Casimir bounds for a Heisenberg magnet in a field on an infinite chain of corner-sharing tetrahedra

Site i has spin sᵢ and spin vector Sᵢ (ħ = 1). H is the sum of h over all shifts of the site numbers by multiples of 3. Enclose the ground-state energy per cell, e₀, for
  (a) h = 2S₁·S₂ + 2S₁·S₃ + S₁·S₄ + 2S₂·S₃ + 2S₂·S₄ + 2S₃·S₄ − 8(S₁ᶻ + S₂ᶻ + S₃ᶻ), with all spins 1
  (b) h = S₁·S₂ + S₁·S₃ + S₁·S₄ + 2S₂·S₃ + 2S₂·S₄ + 2S₃·S₄ − 4(S₁ᶻ + S₂ᶻ + S₃ᶻ), with all spins 1/2

Bounds are rounded outwards (lower ones down, upper ones up). Percentages come from the rounded numbers as printed.

(a) Giving each term its own lowest eigenvalue, e₀ ≥ −46. Larger blocks can do better, and the addition of angular momenta solves some of them. Translates of a term count as the same term.

If the spins of two groups of sites add up to p ≥ q, the scalar product of their spin vectors is at least −q(p + 1). Two groups of sites whose spins add up to p and q have, at total spin S, a scalar product of at least [S(S+1) − p(p+1) − q(q+1)]/2. When a block's field μ equals one of its allowed values of S, S(S+1)/2 − μS is least there. Allowing single bonds to take shares of the field, write h as the sum of the left sides in
  S₄·S₁ ≥ −1·2 = −2
  2[S₄·S₂ − (S₂ + S₄)ᶻ] ≥ 2[(2 − 2·2)/2 − 1] = −4
  2[S₄·S₃ − (S₃ + S₄)ᶻ] ≥ −4
  2[S₁·S₂ − (S₁ + S₂)ᶻ] ≥ −4
  2[S₁·S₃ − (S₁ + S₃)ᶻ] ≥ −4
  2[S₂·S₃ − 2(S₂ + S₃)ᶻ] ≥ 2[(6 − 2·2)/2 − 4] = −6
The shared terms add up: −2 − 2 − 2 − 2 = −8 for S₁ᶻ; −2 − 2 − 2·2 = −8 for S₂ᶻ, S₃ᶻ. So e₀ ≥ −24.

Allowing stars (a site with some of its neighbours), write h as the sum of the left sides in
  (1/2)[S₄·S₁ − (S₁ + S₄)ᶻ] ≥ (1/2)[(2 − 2·2)/2 − 1] = −1
  S₁·S₂ − (S₁ + S₂)ᶻ ≥ (2 − 2·2)/2 − 1 = −2
  S₁·S₃ − (S₁ + S₃)ᶻ ≥ −2
  2[S₂·S₃ − (S₂ + S₃)ᶻ] ≥ −4
  (7/4)[S₄·(S₂ + S₃) − 2(S₂ + S₃ + S₄)ᶻ] ≥ (7/4)[(6 − 2 − 6)/2 − 4] = −35/4
  (3/4)[S₁·(S₂ + S₃) − 2(S₁ + S₂ + S₃)ᶻ] ≥ (3/4)[(6 − 2 − 6)/2 − 4] = −15/4
  (1/4)S₄·(S₁ + S₂ + S₃ + S₅ + S₆ + S₇) ≥ −(1/4)·1·7 = −7/4
Here 1/2 + (1/4)·2 = 1 for S₁·S₄; −(1/2)·2 − 1 − 1 − (7/4)·2 − (3/4)·2 = −8 for S₁ᶻ; 1 + 3/4 + 1/4 = 2 for S₁·S₂, S₁·S₃; −1 − 2 − (7/4)·2 − (3/4)·2 = −8 for S₂ᶻ, S₃ᶻ; 7/4 + 1/4 = 2 for S₂·S₄, S₃·S₄. So e₀ ≥ −93/4 = −23.25.

Over all pairs of a group with total spin S, Σ Sᵢ·Sⱼ = [S(S+1) − Σ sᵢ(sᵢ+1)]/2. Allowing fully connected groups, write h as the sum of the left sides in
  (1/2)[S₄·(S₂ + S₃ + S₅ + S₆) − 4(S₂ + S₃ + S₄ + S₅ + S₆)ᶻ] ≥ (1/2)[(20 − 2 − 20)/2 − 16] = −17/2
  (1/2)[S₁·S₂ + S₁·S₃ + S₂·S₃ − 2(S₁ + S₂ + S₃)ᶻ] ≥ (1/2)[(6 − 3·2)/2 − 4] = −2
  S₁·S₂ + S₁·S₃ + S₁·S₄ + S₂·S₃ + S₂·S₄ + S₃·S₄ − 2(S₁ + S₂ + S₃ + S₄)ᶻ ≥ (6 − 4·2)/2 − 4 = −5
  (1/2)[S₂·S₃ + S₂·S₄ + S₃·S₄ − 2(S₂ + S₃ + S₄)ᶻ] ≥ −2
Here 1/2 + 1 + 1/2 = 2 for S₂·S₄, S₃·S₄, S₂·S₃; 1/2 + 1/2 + 1 = 2 for S₁·S₂, S₁·S₃; −(1/2)·4 − (1/2)·2 − 1·4 − (1/2)·2 = −8 for S₁ᶻ; −(1/2)·8 − (1/2)·2 − 1·2 − (1/2)·2 = −8 for S₂ᶻ, S₃ᶻ. So e₀ ≥ −35/2 = −17.5. Allowing bipartite blocks (two groups with every bond between them) gains nothing.

For an upper bound, take the state, repeated every six sites, with
  S₂ + S₃ + S₅ + S₆ (spin 4) and S₄ coupled to spin 3 up, with scalar product −5 and ⟨S₂ᶻ⟩ = ⟨S₃ᶻ⟩ = ⟨S₅ᶻ⟩ = ⟨S₆ᶻ⟩ = 15/16, ⟨S₄ᶻ⟩ = −3/4
  S₁ᶻ = 1
In a group of sites at its largest spin p, Sᵢ acts as sᵢ/p times the group's spin, and an inner bond gives sᵢsⱼ. The moments follow from a rule: if spins p and q are coupled to total spin S with Sᶻ = S, the first has the mean z component [S(S+1) + p(p+1) − q(q+1)]/(2S + 2). A bond between separate factors of the state gives ⟨Sᵢᶻ⟩⟨Sⱼᶻ⟩. Two cells give e₀ ≤ [2·(15/16) + 2·(15/16) − 3/4 + 2 + 2·(−5/4) + 2·(−5/4) + 2·(−5/4) + 2·(−5/4) − 3/4 + 2 + 2·(15/16) + 2·(15/16) − 8·4]/2 = −16.

Hence −17.5 ≤ e₀ ≤ −16, a gap of 9.4% of the trial energy's depth below the spectrum's mean (at 0).

(b) Term by term, e₀ ≥ −51/4.

Allowing single bonds to take shares of the field, write h as the sum of the left sides in
  S₄·S₁ ≥ −(1/2)·(3/2) = −3/4
  S₄·S₂ ≥ −3/4
  S₄·S₂ − (S₂ + S₄)ᶻ ≥ (2 − 2·(3/4))/2 − 1 = −3/4
  S₄·S₃ ≥ −3/4
  S₄·S₃ − (S₃ + S₄)ᶻ ≥ −3/4
  S₁·S₂ − (S₁ + S₂)ᶻ ≥ −3/4
  S₁·S₃ − (S₁ + S₃)ᶻ ≥ −3/4
  2[S₂·S₃ − (S₂ + S₃)ᶻ] ≥ 2[(2 − 2·(3/4))/2 − 1] = −3/2
Here 1 + 1 = 2 for S₂·S₄, S₃·S₄; −1 − 1 − 1 − 1 = −4 for S₁ᶻ; −1 − 1 − 2 = −4 for S₂ᶻ, S₃ᶻ. So e₀ ≥ −27/4 = −6.75.

Allowing stars, write h as the sum of the left sides in
  (3/2)[S₄·S₂ − (S₂ + S₄)ᶻ] ≥ (3/2)[(2 − 2·(3/4))/2 − 1] = −9/8
  (3/2)[S₄·S₃ − (S₃ + S₄)ᶻ] ≥ −9/8
  (1/2)[S₁·S₂ − (S₁ + S₂)ᶻ] ≥ (1/2)[(2 − 2·(3/4))/2 − 1] = −3/8
  (1/2)[S₁·S₃ − (S₁ + S₃)ᶻ] ≥ −3/8
  2[S₂·S₃ − (S₂ + S₃)ᶻ] ≥ −3/2
  (1/2)S₄·(S₁ + S₂ + S₃ + S₅ + S₆ + S₇) ≥ −(1/2)·(1/2)·4 = −1
Here 3/2 + 1/2 = 2 for S₂·S₄, S₃·S₄; −3/2 − 3/2 − 1/2 − 1/2 = −4 for S₁ᶻ; −3/2 − 1/2 − 2 = −4 for S₂ᶻ, S₃ᶻ; 1/2 + 1/2 = 1 for S₁·S₂, S₁·S₃; (1/2)·2 = 1 for S₁·S₄. So e₀ ≥ −11/2 = −5.5.

Allowing fully connected groups, write h as the sum of the left sides in
  (5/19)[S₂·S₃ − (S₂ + S₃)ᶻ] ≥ (5/19)[(2 − 2·(3/4))/2 − 1] = −15/76
  (5/38)S₄·(S₁ + S₇) ≥ −(5/38)·(1/2)·2 = −5/38
  (5/19)[S₄·(S₂ + S₃ + S₅ + S₆) − (5/2)(S₂ + S₃ + S₄ + S₅ + S₆)ᶻ] ≥ (5/19)[(35/4 − 3/4 − 6)/2 − 25/4] = −105/76
  (21/38)[S₁·S₂ + S₁·S₃ + S₁·S₄ + S₂·S₃ + S₂·S₄ + S₃·S₄ − (S₁ + S₂ + S₃ + S₄)ᶻ] ≥ (21/38)[(2 − 4·(3/4))/2 − 1] = −63/76
  (7/38)[S₁·S₂ + S₁·S₃ + S₁·S₄ + S₂·S₃ + S₂·S₄ + S₃·S₄ − 2(S₁ + S₂ + S₃ + S₄)ᶻ] ≥ (7/38)[(6 − 4·(3/4))/2 − 4] = −35/76
  S₂·S₃ + S₂·S₄ + S₃·S₄ − (3/2)(S₂ + S₃ + S₄)ᶻ ≥ (15/4 − 3·(3/4))/2 − 9/4 = −3/2
Here 5/19 + 21/38 + 7/38 + 1 = 2 for S₂·S₃, S₂·S₄, S₃·S₄; −5/19 − (5/19)·5 − 21/38 − (7/38)·2 − 1·(3/2) = −4 for S₂ᶻ, S₃ᶻ; (5/38)·2 + 21/38 + 7/38 = 1 for S₁·S₄; 5/19 + 21/38 + 7/38 = 1 for S₁·S₂, S₁·S₃; −(5/19)·(5/2) − (21/38)·2 − (7/38)·4 − 1·(3/2) = −4 for S₁ᶻ. So e₀ ≥ −9/2 = −4.5. Allowing bipartite blocks gains nothing.

For an upper bound, take the state, repeated every six sites, with
  S₅ + S₆ + S₁₀ (spin 3/2) and S₇ coupled to spin 1 up, with scalar product −5/4 and ⟨S₅ᶻ⟩ = ⟨S₆ᶻ⟩ = ⟨S₁₀ᶻ⟩ = 5/12, ⟨S₇ᶻ⟩ = −1/4
  S₂ᶻ = S₃ᶻ = 1/2
Two cells give e₀ ≤ [(−1/4)·(1/2) + (−1/4)·(1/2) − 5/12 + 2·(1/2)·(1/2) + 2·(1/2)·(5/12) + 2·(1/2)·(5/12) + (5/12)·(5/12) + (5/12)·(5/12) + (5/12)·(−1/4) + 2·(1/4) + 2·(−5/12) + 2·(−5/12) − 4·2]/2 = −1189/288 ≤ −4.1284.

Hence −4.5 ≤ e₀ ≤ −4.1284, a gap of 9.0% of the trial energy's depth below the spectrum's mean (at 0). A ring of 12 sites gives −4.175 (uncertified).